Resonant atoms and molecules on the zigzag chain at filling 1

Each site of the infinite zigzag chain (short bonds join i to i + 1, and long bonds i to i + 2) holds any number of atoms a and molecules b, with n = n_a + 2n_b. A site has 2 short bonds and 2 long bonds.
H = −Σ_short K_ij − ½ Σ_long K_ij + Σ u_i, with K_ij = a_i†a_j + ½b_i†b_j + h.c. and u = 4n(n − 1) + 8n_b − (b†a² + h.c.).
Bound e, the lowest energy per site at mean density ⟨n⟩ = 1.

Bounds and percentage ranges are rounded outwards (lower ends down, upper ends up). Gaps and other percentages come from the printed numbers.

Anderson's bound writes H as a sum of overlapping cluster Hamiltonians h, each at least its lowest level. Single bonds need no chemical potential here. Each h conserves N = Σ n, so small N can be diagonalized (levels at or near the minimum are rounded down, to certified floors). For the tail of large N, h is bounded by a sum of one-site floors, since ±K_ij ≤ n_i + n_j, and b†a² + h.c. ≤ 4n_b + ¼n_a(n_a − 1) gives u ≥ −(15/4)n + (15/4)n².
A short bond has h = −K₁₂ + (1/3)(u₁ + u₂). On |b, 0⟩, |a, a⟩, |a², 0⟩ (symmetrized) it is [29/6, 0, −(1/3)√2; 0, 0, −2; −(1/3)√2, −2, 8/3]. For N = 0…2 the lowest levels are 0, −1, −1.0788. For whole n the floor is 1.25n² − 2.25n ≥ n − 2 on each end, so h ≥ N − 4, which is at least −1 from N = 3 on.
A long bond has 1/2 times the h of a short bond.
So e ≥ −1.0788 − 0.5394 ≥ −1.619.

For the star of bonds around a site, let h be 0.62u − 1.5n at the centre, plus the mean of 0.28u − 0.44n − K over its 2 short neighbours, plus the mean of 0.1u − 0.09n − 0.5K over its 2 long neighbours. For N = 0…8 the lowest levels are 0, −1.871, −2.496, −2.866, −3.062, −3.1303, −3.03, −2.786, −2.402, and none is below −1.874 from there to N = 11. For whole n the floor is 2.325n² − 5.325n ≥ 0.7n − 3.7 on the centre, 0.525n² − 1.245n ≥ 0.7n − 1.79 on each of 2 tips and 0.1875n² − 0.4825n ≥ 0.7n − 1.86 on each of 2 tips, so h ≥ 0.7N − 11, which is at least −2.6 from N = 12 on. The stars add up to H with u replaced by u − 2.03n, so e ≥ 2.03 − 3.1303 ≥ −1.101.

Trial states bound e from above. The best Gutzwiller product of one-site states that was found has probabilities P(0), P(1), … ≈ 0.162, 0.682, 0.150, 0.006, <0.001, … with |⟨a⟩| = 0.84 and |⟨b⟩| = 0.02. From its unrounded amplitudes, on-site energy 1.319 and hopping −2.1 give, allowing 0.001 for rounding errors, e ≤ −0.780. Products of clusters of 2 sites, holding 1/2 of the short bonds, give −0.821. Matrix-product states of bond dimension 2, 4, 8 and 12 give −0.921, −0.962, −0.968 and −0.969.

In the table, a cluster's bonds first have equal weights within a class, each with its share of its ends. Then each u, n and bond gets its own weight. The chemical potential is optimized for every entry. Sectors up to the listed N are certified one by one, on symmetric states, which hold the lowest level by Perron–Frobenius. A star's rim is the bonds among its tips. Gaps from the reweighted bounds to −0.969 are relative to T = 2.12, the size of the hopping energy in the matrix-product state.
clusters | sites | N ≤ | states in the largest sector | e ≥ (equal) | e ≥ (reweighted) | gap | seconds
bonds | 2, 2 | 18 | 195 | −1.619 | −1.619 | 31% | 0.3
pairs of adjacent bonds of one class | 3, 3 | 6 | 66 | −1.346 | −1.317 | 16% | 0.1
triangles | 3 | 6 | 66 | −1.316 | −1.316 | 16% | 0.05
two triangles on one bond | 4 | 8 | 550 | −1.186 | −1.173 | 9.6% | 0.2
stars | 5 | 11 | 5321 | −1.121 | −1.101 | 6.2% | 1
stars with their rims | 5 | 9 | 2944 | −1.122 | −1.098 | 6.1% | 0.5
6 consecutive sites | 6 | 13 | 84903 | −1.087 | −1.060 | 4.3% | 35

Once averaged over the lattice's symmetries, a state has the same ⟨n⟩, ⟨u⟩ and ⟨K⟩ throughout each class, and reweighting exploits that. The optimum of the equally weighted 6 consecutive sites has these uncertified averages:
part | averages | its best share of the class's u or K
α: 2 sites of degree 2 | ⟨n⟩ = 1.00, ⟨u⟩ = 0.96 | 0.07
β: 2 sites of degree 3 | ⟨n⟩ = 1.00, ⟨u⟩ = 1.10 | 0.27
γ: 2 sites of degree 4 | ⟨n⟩ = 1.00, ⟨u⟩ = 1.13 | 0.66
2 short bonds α–β | ⟨K⟩ = 1.51 | 0.11
2 long bonds α–γ | ⟨K⟩ = 1.40 | 0.47
2 short bonds β–γ | ⟨K⟩ = 1.47 | 0.49
2 long bonds β–γ | ⟨K⟩ = 1.35 | 0.53
1 short bond γ–γ | ⟨K⟩ = 1.44 | 0.40
After reweighting, ⟨u⟩ = 1.12 on sites, ⟨K⟩ = 1.48 on short bonds and ⟨K⟩ = 1.40 on long bonds. Leaving the weights of n, of u or of the bonds unoptimized gives −1.074, −1.086 or −1.083. With all weights free, also making equivalent sites agree on every P(n) up to n = 4 gives −1.059. At the reweighted optimum (−1.060) the 6-site cluster has N = 6, and P(n) ≈ 0.139, 0.725, 0.132, 0.004, <0.001, … on a site of degree 4, against 0.143, 0.718, 0.135, 0.004, <0.001, … in the matrix-product state. Thus −1.059 ≤ e ≤ −0.969, and the Gutzwiller bound is too high by 8.9% to 14% of T.

With the hopping scaled by s, using reweighted stars with their rims:
s | e ≥ | Gutzwiller e ≤
1/4 | −0.049 | 0.000
1/2 | −0.233 | −0.013
3/4 | −0.596 | −0.305
5/4 | −1.680 | −1.338
3/2 | −2.308 | −1.942
2 | −3.638 | −3.230
As e is concave in s, the true hopping energy at s = 1 is at least (−3.638 + 0.969)/1 = −2.669 and at most (−0.969 + 0.596)/0.25 = −1.492.